The transverse-field Ising model on a 10-site fragment of the face-centred cubic lattice, at Γ = 2

With Pauli matrices on 10 sites, H = C − Γ Σ Xᵢ and C = Σ J ZᵢZⱼ over 16 bonds:
J = 1 on 1–4, 1–5, 2–4, 2–7, 2–9, 3–5, 3–8, 3–10, 4–7, 4–9, 5–8, 5–10, 6–7, 6–8, 7–9, 8–10
Bound the lowest energy E₀.

Bounds are rounded outwards (lower ones down, upper ones up), and the values g(b) are rounded down before they are summed. Errors come from the printed bounds.

C is least, −8, in 10 configurations, such as {2…6} down, which frustrates 2–4, 3–5, 7–9, 8–10. So −8 − 10×2 = −28 ≤ E₀ ≤ −20, the energy with every X = 1. Give each site half of its bonds' energy, of size at most ½Σ|J|. Xᵢ anticommutes with that, so E₀ ≥ −2×√(2² + 1²) − 4×√(2² + 1.5²) − 4×√(2² + 2²) ≥ −25.786. That ignores frustration. Sharing out only 0.7C, and bounding the rest by C's minimum, E₀ ≥ −0.3×8 − 2×√(2² + 0.7²) − 4×√(2² + 1.05²) − 4×√(2² + 1.4²) ≥ −25.439.

No off-diagonal element is positive, so E₀ ≥ min Hψ/ψ over configurations, for any ψ > 0 (Barta). Take ψ = r^(C/2) with r = 0.818. If flipping site i raises C by 2bᵢ, then Hψ/ψ = Σ g(bᵢ) with g(b) = −b/2 − 2×0.818ᵇ, which is at least −2.896 at b = 4, −2.595 at 3, −2.339 at 2, −2.136 at 1, −2 at 0, −1.945 at −1, −1.989 at −2, −2.155 at −3, −2.468 at −4. The worst configuration at each value of C:
C | configurations | down spins of the worst | Hψ/ψ
−8 | 10 | {2…6} | 6g(2) + 4g(1) ≥ −22.578
−6 | 56 | {2,4,5,6} | g(4) + 4g(2) + 2g(1) + g(0) + 2g(−1) ≥ −22.414
−4 | 172 | {4,5,6} | 2g(4) + 2g(2) + 2g(0) + 4g(−1) ≥ −22.25
−2 | 240 | {2,4,5} | g(4) + 2g(2) + 2g(1) + g(0) + 2g(−1) + 2g(−2) ≥ −21.714
0 | 206 | {1,2,6,9} | 4g(2) + 2g(1) + 2g(−2) + 2g(−3) ≥ −21.916
2 | 128 | {2,4,6} | 3g(2) + 2g(1) + g(0) + g(−2) + 2g(−3) + g(−4) ≥ −22.056
4 | 72 | {4,7} | 2g(2) + 2g(1) + 2g(0) + 2g(−3) + 2g(−4) ≥ −22.196
6 | 80 | {2,4} | g(2) + 2g(1) + 2g(0) + g(−2) + 2g(−3) + 2g(−4) ≥ −21.846
8 | 38 | {4} | g(4) + g(0) + 2g(−1) + 2g(−2) + 2g(−3) + 2g(−4) ≥ −22.01
10 | 8 | {2} | g(3) + g(−1) + 4g(−2) + 2g(−3) + 2g(−4) ≥ −21.742
12 | 12 | {1} | g(2) + 3g(−2) + 4g(−3) + 2g(−4) ≥ −21.862
16 | 2 | {} | 2g(−2) + 4g(−3) + 4g(−4) ≥ −22.47
So Barta's bound is E₀ ≥ −22.578.

The eigenvector certifies −21.51046 ≤ E₀ ≤ −21.51045. It has mean X ≈ 0.94, and weight ≈ 0.052 on the 10 minima of C. Optimized Barta and Rayleigh bounds, with sizes counted after symmetry, and errors from that upper end relative to the 1.51045 that it gains below −20:
  log ψ ∝ C (1 parameter): −22.557 (69%) and −21.482 (1.9%)
  a weight per bond (4 parameters): −22.210 (46%) and −21.496 (0.96%)
  + ZᵢZⱼ at distance 2 (7 parameters): −21.745 (16%) and −21.5092 (0.083%)
  + all ZᵢZⱼ (11 parameters): −21.658 (9.8%) and −21.50981 (0.042%)
  + any function of each bᵢ (14 parameters): −21.542 (2.1%) and −21.51042 (<0.01%)
Minimizing ⟨H⟩ subject only to ⟨O†O⟩ ≥ 0 needs no enumeration. It gives −21.570 (3.9%; 36 moments) with O spanned by 1 and single Paulis, −21.570 (3.9%; 73 moments) with bond ZZ too and −21.51108 (0.042%; 396 moments, 0.4 s) with all bond strings.

The two simple lower bounds at other fields, each retuned, with wC shared out among the sites and the rest bounded by C's minimum:
Γ | w | anticommutation ≥ | r | Barta ≥ | E₀ ≤
0.25 | 0.1 | −10.19 | 0.51 | −8.91 | −8.33
1 | 0.35 | −16.72 | 0.717 | −13.96 | −12.59
3 | 1 | −34.17 | 0.8657 | −31.88 | −31.08
10 | 1 | −101.34 | 0.9532 | −100.66 | −100.37